Weighted clusters for the spin-1/2 Heisenberg model on a bond-depleted face-centred cubic lattice, J = (0.4, 1, 1)

Spins 1/2 sit on an infinite face-centred cubic lattice with 2/9 of its bonds removed. Its 3D cell has three sites (A, B1, B2), and B1(−1,0,0) is B1 shifted by (−1,0,0) cells. Each cell's 14 bonds form three symmetry classes:
class 1, J₁ = 0.4: A–B1, A–B1(−1,0,0), A–B1(0,−1,0), A–B1(−1,−1,0), A–B2, A–B2(−1,0,0), A–B2(0,−1,0), A–B2(−1,−1,0) (making sheets)
class 2, J₂ = 1: B1–B2(0,0,1), B1–B2(1,0,1), B1–B2(0,1,1), B1–B2(1,1,1) (making sheets)
class 3, J₃ = 1: A–A(1,0,0), A–A(0,1,0) (making sheets)
H = Σ J Sᵢ·Sⱼ counts each bond once, with ħ = 1. Bound the ground-state energy per site, e.

Bounds are rounded outwards (lower ones down, upper ones up). Unless stated otherwise, gaps and percentages come from the printed numbers.

Let c₁, c₂, c₃ be the means of ⟨S·S⟩ over each class. Then e = (16/15)c₁ + (4/3)c₂ + (2/3)c₃. Adding angular momenta shows 4c₂ ≥ −3/2 on a four-arm star (B1, B2(0,0,1), B2(1,0,1), B2(0,1,1), B2(1,1,1)), 2c₁ + c₃ ≥ −3/4 on a triangle (A, B2, A(1,0,0)) and 4c₁ + 4c₃ ≥ −2 on a square pyramid (B1, A, A(1,1,0), A(1,0,0), A(0,1,0)). Multiplying by 1/3, 0.4 and 1/15 and summing gives e ≥ −0.9334.

Any state bounds e from above. These repeat a unit along the given cell vectors, perhaps with commuting or disjoint gates on top, so that interval arithmetic can evaluate them on the infinite lattice.
optimized unit | repeated by | e ≤
twelve unentangled spins | (1,1,2) (1,1,0) (1,−1,0) | −0.5533
twelve spins with 56 commuting gates exp(−iθSᶻSᶻ), one a bond, in local axes | (1,1,2) (1,1,0) (1,−1,0) | −0.6763
one 16-site and one 8-site cluster | (2,2,0) (2,−2,0) (1,0,1) | −0.6175
one 12-site cluster joined by two 4-site and two 2-site gates | (1,1,2) (1,1,0) (1,−1,0) | −0.6657

For Anderson's cluster bound, spread one cell's total couplings, 3.2 for c₁, 4 for c₂ and 2 for c₃, over the matching terms in a cluster, to make an operator W. Averaged over its symmetry copies, ⟨W⟩ = 3e in the ground state, so e ≥ λ/3 for its lowest eigenvalue λ. The weights can be tuned, and other terms added with weights that cancel over equivalent places, since neither changes that average. These are six of 50 clusters tried with tuned weights, each the best trade-off of bound and simplicity in its size range, except V, picked as a weaker contrast:
I, a class-1 bond with five of its 16 neighbours: A, B1, B2(0,0,1), A(1,0,0), A(0,1,0), B1(−1,0,0), B1(0,−1,0)
II, B1 with its eight neighbours: B1, A, A(1,0,0), A(0,1,0), A(1,1,0), B2(0,0,1), B2(1,0,1), B2(0,1,1), B2(1,1,1)
III, a square with seven of its 22 neighbours: A, B1, B2(0,0,1), B1(−1,−1,0), A(−1,0,0), A(0,−1,0), B2(−1,−1,0), B1(−1,0,0), B1(0,−1,0), A(1,0,0), A(0,1,0)
IV, a square with nine of its 21 neighbours: A, B1, B2(0,0,1), B1(−1,0,0), A(0,1,0), B2(0,1,1), A(0,−1,0), B1(0,−1,0), B1(−1,−1,0), A(1,0,0), A(−1,0,0), B2(0,−1,0), B2(−1,−1,0)
V, B1 with its eight neighbours and four further sites: B1, A, A(1,0,0), A(0,1,0), A(1,1,0), B2(0,0,1), B2(1,0,1), B2(0,1,1), B2(1,1,1), B1(1,0,0), B1(−1,0,0), B1(0,1,0), B1(0,−1,0)
VI, A with its twelve neighbours and two further sites: A, B1, B2, B1(−1,0,0), B1(0,−1,0), B2(−1,0,0), B2(0,−1,0), B1(−1,−1,0), B2(−1,−1,0), B2(0,0,1), B1(−1,−1,−1), A(1,0,0), A(−1,0,0), A(0,1,0), A(0,−1,0)

The table has certified lower bounds on e, with the number of free weights in brackets. The gap is from a row's best bound to the best trial state's energy, relative to that energy's magnitude, 0.6763.
cluster | sites | bonds by class | equal weights | tuned weights | added pair terms | added four-site terms | gap | seconds
I | 7 | 7+3+2 | −1.0097 | −0.9507 (4) | none free | −0.9498 (10) | 40% | 0.1
II | 9 | 4+4+4 | −0.8334 | none free | none free | none free | 23% | <0.1
III | 11 | 15+4+4 | −0.9223 | −0.8171 (11) | −0.8165 (20) | not run | 21% | 0.8
IV | 13 | 18+6+4 | −0.9416 | −0.8098 (12) | −0.8058 (28) | not run | 19% | 4
V | 13 | 12+12+4 | −0.8670 | −0.8304 (2) | −0.8237 (4) | −0.8228 (20) | 22% | 2
VI | 15 | 24+8+4 | −0.8955 | −0.8043 (1) | none free | not run | 19% | 4
On VI, tuned weights close 42% of the gap from −0.8955 and added pair terms none. The 11 sites of III beat the 13 of V by 0.0063.

Number the sites of IV from 1 to 13. Each row's terms share its weight evenly.
for | terms | equal weight | mean in a ground state of that W | tuned weight
c₁ | 1–2, 1–4 | 16/45 | 0.122 | 0.76
c₁ | 1–8, 1–9 | 16/45 | 0.169 | 0.65
c₁ | 1–12, 1–13 | 16/45 | 0.176 | 0.5
c₁ | 2–5, 4–5 | 16/45 | −0.266 | 0.3
c₁ | 2–10, 4–11 | 16/45 | −0.222 | 0.27
c₁ | 7–8, 7–9 | 16/45 | −0.302 | 0.22
c₁ | 7–12, 7–13 | 16/45 | −0.349 | 0.13
c₁ | 8–10, 9–11 | 16/45 | −0.336 | 0.21
c₁ | 10–12, 11–13 | 16/45 | −0.403 | 0.16
c₂ | 2–3, 3–4 | 4/3 | −0.335 | 1.95
c₂ | 2–6, 4–6 | 4/3 | −0.482 | 0.18
c₂ | 3–8, 3–9 | 4/3 | −0.384 | 1.87
c₃ | 1–5 | 0.5 | −0.427 | 0.48
c₃ | 1–7 | 0.5 | −0.322 | 0.52
c₃ | 1–10, 1–11 | 1 | −0.347 | 1
Equal weights let c₁ be −0.403 on 10–12 but 0.176 on the equivalent 1–12. Tuning gives these two terms the weights 0.080 and 0.25, and both means become −0.126 in a mixture of the tuned W's lowest states. For total Sᶻ = 1/2, 3/2, 5/2, 7/2, 9/2, W's lowest levels are −2.4295, −2.4295, −2.4295, −2.3821, −2.2620, and no other sector goes below the least of them. With these rounded weights, interval Cholesky factorization proves W ≥ −2.4295, so e ≥ −0.8099. The table's −0.8098 comes from a separate certificate, with the weights tuned to seven decimals.

That optimum still tells apart operators that the lattice makes equivalent. Added terms equalize the sets (a), (b) and (c) in turn, each the best of up to four tried, using eight of the 16 further free weights.
set | added terms | mean just before its turn | weight
(a) | S·S on 2–4 | 0.247 | 0.39
(a) | S·S on 2–8, 4–9 | 0.246 | 0.21
(a) | S·S on 3–6 | 0.232 | −0.68
(a) | S·S on 8–9 | 0.248 | 0.34
(a) | S·S on 12–13 | 0.240 | −0.26
(b) | S·S on 1–6 | 0.125 | 0.29
(b) | S·S on 3–5 | 0.066 | −0.12
(b) | S·S on 3–7 | 0.066 | 0.01
(b) | S·S on 3–10, 3–11 | 0.065 | −0.18
(c) | S·S on 1–3 | 0.084 | −0.15
(c) | S·S on 5–6 | 0.101 | 0.15
The 15 earlier weights are now 0.78, 0.68, 0.51, 0.32, 0.17, 0.24, 0.12, 0.18, 0.2, 1.97, 0.07, 1.96, 0.48, 0.51, 1.01. With this rounding, W ≥ −2.4186, so e ≥ −0.8062, a gain of 0.0037. With unrounded weights, the three steps bring 43%, 44% and 13% of the gain. The table's −0.8058 comes from a separate certificate, with all 28 free weights tuned to seven decimals.

The best lower bound is the table's entry for VI with tuned weights, whose certificate isn't printed. So −0.8043 ≤ e ≤ −0.6763, which is 0.1230 to 0.2510 below the unentangled state's −0.5533. Diagonalizing 18 sites with periods (2,2,0) (2,−1,0) (1,0,1) gives an uncertified −0.6493, which the upper bound rules out for the infinite lattice.
uncertified mean | optimum of cluster VI | best trial state | difference × coefficient in e
c₁ | −0.1162 | −0.0771 | 0.0417
c₂ | −0.3733 | −0.3165 | 0.0757
c₃ | −0.2739 | −0.2583 | 0.0104
The last column adds up to 0.1278, which differs from cluster VI's gap of 0.1280 owing to rounding.

Retuning cluster IV, without added terms, at other values of J₃ gives these bounds, beside its uncertified means:
J₃ | e ≥ | c₁ | c₂ | c₃
0.25 | −0.7926 | −0.32 | −0.36 | 0.21
0.5 | −0.7648 | −0.29 | −0.37 | 0.10
0.75 | −0.7734 | −0.18 | −0.37 | −0.17
1.25 | −0.8587 | −0.09 | −0.37 | −0.31
1.5 | −0.9128 | −0.08 | −0.37 | −0.33
2 | −1.0279 | −0.05 | −0.37 | −0.35
Used as a trial state at another J₃, the original ground state has energy e + ((2/3)c₃)(J₃ − 1), which can't be below that row's bound. Since e ≤ −0.6763, J₃ = 2 gives c₃ ≥ (−1.0279 + 0.6763)/(2/3) ≥ −0.528 and J₃ = 0.25 gives c₃ ≤ (−0.7926 + 0.6763)/(−0.5) ≤ 0.233.